Concavity in a coupling for atoms coupled to cavities on two triangles that share a side

The bonds ⟨ij⟩ are 1–2, 1–3, 2–3, 2–4, 3–4. N bosonic excitations hop by −Σ t(bᵢ†bⱼ + bⱼ†bᵢ). On sites 1 and 4 a two-level atom holds at most one, at energy δ, and elsewhere a cavity holds any number, at energy 0. Bound the lowest eigenvalue E(δ) over the whole range given, and at its midpoint the ground-state mean O of dH/dδ, which is the number of excited atoms.
  (a) N = 5; t = 1; −5 ≤ δ ≤ −1
  (b) N = 5; t = 3; −4 ≤ δ ≤ 0
  (c) N = 5; t = 1; −3 ≤ δ ≤ 3

Bounds are rounded outwards (lower ones down, upper ones up). Percentages come from the rounded numbers as printed.

(a) Use the symmetric wavefunction ψ of the N positions, labelled by the sites' occupations. A hop from a site with n bosons then carries a factor n. No off-diagonal element is positive, so by Perron–Frobenius some ground state is nonnegative and has every symmetry. Up to the site permutations (1 4) and (2 3), the amplitudes (with their weights) are ψ₁ on 1400 (20), ψ₂ on 1310 (80), ψ₃ on 1301 (40), ψ₄ on 1220 (60), ψ₅ on 1211 (120), ψ₆ on 0500 (2), ψ₇ on 0410 (10), ψ₈ on 0320 (20). The weight w counts the configurations that share an amplitude, times N!/Π nᵢ!. H is symmetric for the squared norm Σ wψ², and ⟨H⟩ = Σ wψ(Hψ)/Σ wψ². On the amplitudes, H acts as
  (Hψ)₁ = δψ₁ − 4ψ₂ − 4ψ₃ − ψ₆ − ψ₇
  (Hψ)₂ = −ψ₁ + δψ₂ − ψ₃ − 3ψ₄ − 3ψ₅ − ψ₇ − ψ₈
  (Hψ)₃ = −2ψ₁ − 2ψ₂ + 2δψ₃ − 3ψ₅
  (Hψ)₄ = −4ψ₂ + δψ₄ − 4ψ₅ − 2ψ₈
  (Hψ)₅ = −2ψ₂ − ψ₃ − 2ψ₄ + (−2 + 2δ)ψ₅
  (Hψ)₆ = −10ψ₁ − 5ψ₇
  (Hψ)₇ = −2ψ₁ − 8ψ₂ − ψ₆ − 4ψ₈
  (Hψ)₈ = −4ψ₂ − 6ψ₄ − 2ψ₇ − 3ψ₈

For any positive ψ, the lowest level is a weighted average of the entry-by-entry ratios Hψ/ψ, as the overlap of ψ with that nonnegative ground state shows. So the least ratio is a lower bound (Barta). Barta's bound at the two ends:
  at δ = −5, ψ = (42, 42, 55, 42, 55, 38, 38, 38) gives Hψ = (−674, −674, −883, −674, −883, −610, −610, −610) and E ≥ −883/55 ≥ −16.06
  at δ = −1, ψ = (3, 3, 2, 3, 2, 5, 5, 5) gives Hψ = (−33, −33, −22, −33, −22, −55, −55, −55) and E ≥ −11
A minimum of linear functions is concave, so in between E lies above the chord through these bounds: E ≥ −9.735 + 1.265δ.

The trial state (12, 12, 11, 12, 11, 14, 14, 14) gives
  E ≤ [−28800 − 115200 − 35640 − 86400 − 106920 − 5320 − 26600 − 53200 + (2880 + 11520 + 9680 + 8640 + 29040)δ]/(2880 + 11520 + 4840 + 8640 + 14520 + 392 + 1960 + 3920) = (−458080 + 61760δ)/48672,
so −13.530 ≤ E(−3) ≤ −13.21. The midpoint's ground state is a trial state at both ends, so E(midpoint ± s) ≤ E(midpoint) ± sO. Thus (−11 + 13.21)/2 ≤ O ≤ (−13.21 + 16.06)/2, or 1.105 ≤ O ≤ 1.425. Numerically (uncertified) E(−3) ≈ −13.222 and O ≈ 1.274, so the range is 25% of |O|.

(b) Now
  (Hψ)₁ = δψ₁ − 12ψ₂ − 12ψ₃ − 3ψ₆ − 3ψ₇
  (Hψ)₂ = −3ψ₁ + δψ₂ − 3ψ₃ − 9ψ₄ − 9ψ₅ − 3ψ₇ − 3ψ₈
  (Hψ)₃ = −6ψ₁ − 6ψ₂ + 2δψ₃ − 9ψ₅
  (Hψ)₄ = −12ψ₂ + δψ₄ − 12ψ₅ − 6ψ₈
  (Hψ)₅ = −6ψ₂ − 3ψ₃ − 6ψ₄ + (−6 + 2δ)ψ₅
  (Hψ)₆ = −30ψ₁ − 15ψ₇
  (Hψ)₇ = −6ψ₁ − 24ψ₂ − 3ψ₆ − 12ψ₈
  (Hψ)₈ = −12ψ₂ − 18ψ₄ − 6ψ₇ − 9ψ₈

Barta's bound at the two ends:
  at δ = −4, ψ = (17, 17, 12, 17, 12, 27, 27, 27) gives Hψ = (−578, −578, −408, −578, −408, −915, −915, −915) and E ≥ −34
  at δ = 0, ψ = (25, 25, 14, 25, 14, 49, 49, 49) gives Hψ = (−762, −762, −426, −762, −426, −1485, −1485, −1485) and E ≥ −30.48
The chord gives E ≥ −30.48 + 0.88δ.

The trial state (8, 8, 5, 8, 5, 14, 14, 14) gives
  E ≤ [−38400 − 153600 − 28200 − 115200 − 84600 − 12600 − 63000 − 126000 + (1280 + 5120 + 2000 + 3840 + 6000)δ]/(1280 + 5120 + 1000 + 3840 + 3000 + 392 + 1960 + 3920) = (−621600 + 18240δ)/20512,
so −32.240 ≤ E(−2) ≤ −32.08. The ends then give (−30.48 + 32.08)/2 ≤ O ≤ (−32.08 + 34)/2, or 0.800 ≤ O ≤ 0.960. Numerically E(−2) ≈ −32.083 and O ≈ 0.890, so the range is 18% of |O|.

(c) Now
  (Hψ)₁ = δψ₁ − 4ψ₂ − 4ψ₃ − ψ₆ − ψ₇
  (Hψ)₂ = −ψ₁ + δψ₂ − ψ₃ − 3ψ₄ − 3ψ₅ − ψ₇ − ψ₈
  (Hψ)₃ = −2ψ₁ − 2ψ₂ + 2δψ₃ − 3ψ₅
  (Hψ)₄ = −4ψ₂ + δψ₄ − 4ψ₅ − 2ψ₈
  (Hψ)₅ = −2ψ₂ − ψ₃ − 2ψ₄ + (−2 + 2δ)ψ₅
  (Hψ)₆ = −10ψ₁ − 5ψ₇
  (Hψ)₇ = −2ψ₁ − 8ψ₂ − ψ₆ − 4ψ₈
  (Hψ)₈ = −4ψ₂ − 6ψ₄ − 2ψ₇ − 3ψ₈

Barta's bound at the two ends:
  at δ = −3, ψ = (37, 37, 35, 37, 35, 45, 45, 45) gives Hψ = (−489, −489, −463, −489, −463, −595, −595, −595) and E ≥ −463/35 ≥ −13.23
  at δ = 3, ψ = (19, 19, 7, 19, 7, 56, 56, 56) gives Hψ = (−159, −159, −55, −159, −55, −470, −470, −470) and E ≥ −235/28 ≥ −8.40
The chord gives E ≥ −10.815 + 0.805δ.

The trial state (7, 7, 4, 7, 4, 14, 14, 14) gives
  E ≤ [−10080 − 40320 − 6400 − 30240 − 19200 − 3920 − 19600 − 39200 + (980 + 3920 + 1280 + 2940 + 3840)δ]/(980 + 3920 + 640 + 2940 + 1920 + 392 + 1960 + 3920) = (−168960 + 12960δ)/16672,
so −10.815 ≤ E(0) ≤ −10.13. The ends then give (−8.4 + 10.13)/3 ≤ O ≤ (−10.13 + 13.23)/3, or 0.576 ≤ O ≤ 1.034. Numerically E(0) ≈ −10.136 and O ≈ 0.786, so the range is 58% of |O|.